Building a superpotential for an attractive power law, one function at a time

In the continuum in three dimensions, H = −∇² + V(r) (ħ = 1, mass ½), with V(r) = −1/r^(4/3). Bound the lowest level E with ℓ = 0 and with ℓ = 1 by factorizing H. Errors are relative to the binding energy.

Bounds are rounded outwards (lower ones down, upper ones up). Errors come from the printed numbers, unless stated otherwise.

For ℓ = 0 and any φ(r), let A = d/dr − 1/r + φ. On reduced radial functions H = A†A + L, where L = V + φ′ + 2φ/r − φ², so E ≥ inf L (Barta), as A†A ≥ 0. If the solution of Au = 0 has a finite norm and energy, it gives the upper bound ⟨L⟩. Maximizing inf L is a convex problem. Of 29 candidate terms, each step adds the one that does best and can be rounded and proved in interval arithmetic, with near ties going to the shorter formula. A few of the others, picked by rank, are compared with it, using unrounded and uncertified optima. The tables give each step's bounds, L at a few radii, and the time to round and prove the lower bound. Errors are measured from the middle of the node count's interval.

1. Alone, 1/r^(1/3) leaves an error of 37%. Using 1/√r instead would make it 3.0 times as large, and using 1/r^(2/3) instead would make it 6.4 times as large. With φ = 0.8/r^(1/3), L = 1/(3r^(4/3)) − 0.64/r^(2/3) ≥ −0.308, tightest at r ≈ 1.1. Here u = r exp(−1.2r^(2/3)).
2. Adding r/√(4 + r²) removes 89% of the error. That gain would be 98% as large with r e^(−0.2r), 71% with a constant and under 1% with 1/r. With φ = 0.68/r^(1/3) + 0.165r/√(4 + r²), L = 2/(15r^(4/3)) − 0.4624/r^(2/3) + 0.495/√(4 + r²) − 0.2244r^(2/3)/√(4 + r²) − 0.027225r²/(4 + r²) − 0.165r²/(4 + r²)^(3/2) ≥ −0.2348, tightest at r ≈ 0.59 and 2.7. Here u = r exp(−1.02r^(2/3) − 0.165√(4 + r²)).
3. Adding r e^(−2r) removes 77% of the error. That gain would be 67% as large with r/(0.25 + r²), 27% with e^(−0.5r) and under 1% with 1/r. With φ = 0.63/r^(1/3) + 0.201r/√(4 + r²) + 0.174r e^(−2r), L = 0.05/r^(4/3) − 0.3969/r^(2/3) + 0.603/√(4 + r²) − 0.25326r^(2/3)/√(4 + r²) − 0.040401r²/(4 + r²) − 0.201r²/(4 + r²)^(3/2) + 0.522e^(−2r) − 0.21924r^(2/3) e^(−2r) − 0.348r e^(−2r) − 0.069948r²e^(−2r)/√(4 + r²) − 0.030276r²e^(−4r) ≥ −0.2276, tightest at r ≈ 0.98 and 3.1.

A validated node count gives −0.2255077 < E < −0.2255076.
step | lower | error | upper | error | L(0.2) | L(0.99) | L(2.1) | L(3.9) | L(8) | time
1 | −0.308 | 37% | −0.2194 | 2.7% | 0.979 | −0.306 | −0.266 | −0.204 | −0.139 | 10 ms
2 | −0.2348 | 4.1% | −0.22529 | 0.097% | −0.0051 | −0.2284 | −0.2327 | −0.2302 | −0.2005 | 40 ms
3 | −0.2276 | 0.93% | −0.225463 | 0.020% | −0.2260 | −0.2275 | −0.2264 | −0.2266 | −0.2068 | 80 ms

Refitting without one term multiplies the final unrounded error by ∞ (1/r^(1/3)), 21 (r/√(4 + r²)) and 4.5 (r e^(−2r)). At step 3 the dual optimum (uncertified), the lowest-energy distribution that these terms can't rule out, puts probabilities 0.023, 0.365 and 0.612 at r ≈ 0.216, 0.992 and 3.15. Its ⟨r⟩ ≈ 2.29 and ⟨V⟩ ≈ −0.679 compare with the true 2.42 and −0.677.

For ℓ = 1, L = V + φ′ + 4φ/r − φ².

1. Alone, 1/r^(1/3) leaves an error of 17%. Using 1/√r instead would make it 2.5 times as large, and using 1/r^(2/3) instead would make it 4.3 times as large. With φ = 0.36/r^(1/3), L = 0.32/r^(4/3) − 0.1296/r^(2/3) ≥ −0.0132, tightest at r ≈ 11. Here u = r² exp(−0.54r^(2/3)).
2. Adding r/√(400 + r²) removes 93% of the error. That gain would be 97% as large with r e^(−0.02r). With φ = 0.311/r^(1/3) + 0.0383r/√(400 + r²), L = 421/(3000r^(4/3)) − 0.096721/r^(2/3) + 0.1915/√(400 + r²) − 0.0238226r^(2/3)/√(400 + r²) − 0.00146689r²/(400 + r²) − 0.0383r²/(400 + r²)^(3/2) ≥ −0.01141, tightest at r ≈ 7.6 and 23. Here u = r² exp(−0.4665r^(2/3) − 0.0383√(400 + r²)).
3. Adding r e^(−0.2r) removes 83% of the error. That gain would be 80% as large with r e^(−0.01r²). With φ = 0.287/r^(1/3) + 0.04786r/√(400 + r²) + 0.00424r e^(−0.2r), φ′ = −287/(3000r^(4/3)) + 19.144/(400 + r²)^(3/2) + 0.000848(5 − r)e^(−0.2r) and L ≥ −0.01129, tightest at r ≈ 2.8, 9.6 and 29.

A validated node count gives −0.011264959 < E < −0.011264958.
step | lower | error | upper | error | L(3) | L(9.1) | L(16) | L(26) | L(50) | time
1 | −0.0132 | 17% | −0.01109 | 1.6% | 0.0117 | −0.0129 | −0.0125 | −0.0106 | −0.0078 | 10 ms
2 | −0.01141 | 1.3% | −0.0112622 | 0.024% | −0.00712 | −0.01136 | −0.01134 | −0.01139 | −0.01069 | 40 ms
3 | −0.01129 | 0.22% | −0.01126485 | 0.00096% | −0.011287 | −0.011289 | −0.011257 | −0.011286 | −0.011009 | 0.1 s

At step 3 the dual optimum (uncertified), the lowest-energy distribution that these terms can't rule out, puts probabilities 0.011, 0.541 and 0.448 at r ≈ 2.78, 9.78 and 28.5. Its ⟨r⟩ ≈ 18.1 and ⟨V⟩ ≈ −0.0338 compare with the true 17.5 and −0.0338.

These factorizations alone put the excitation energy between 0.2141 and 0.2164.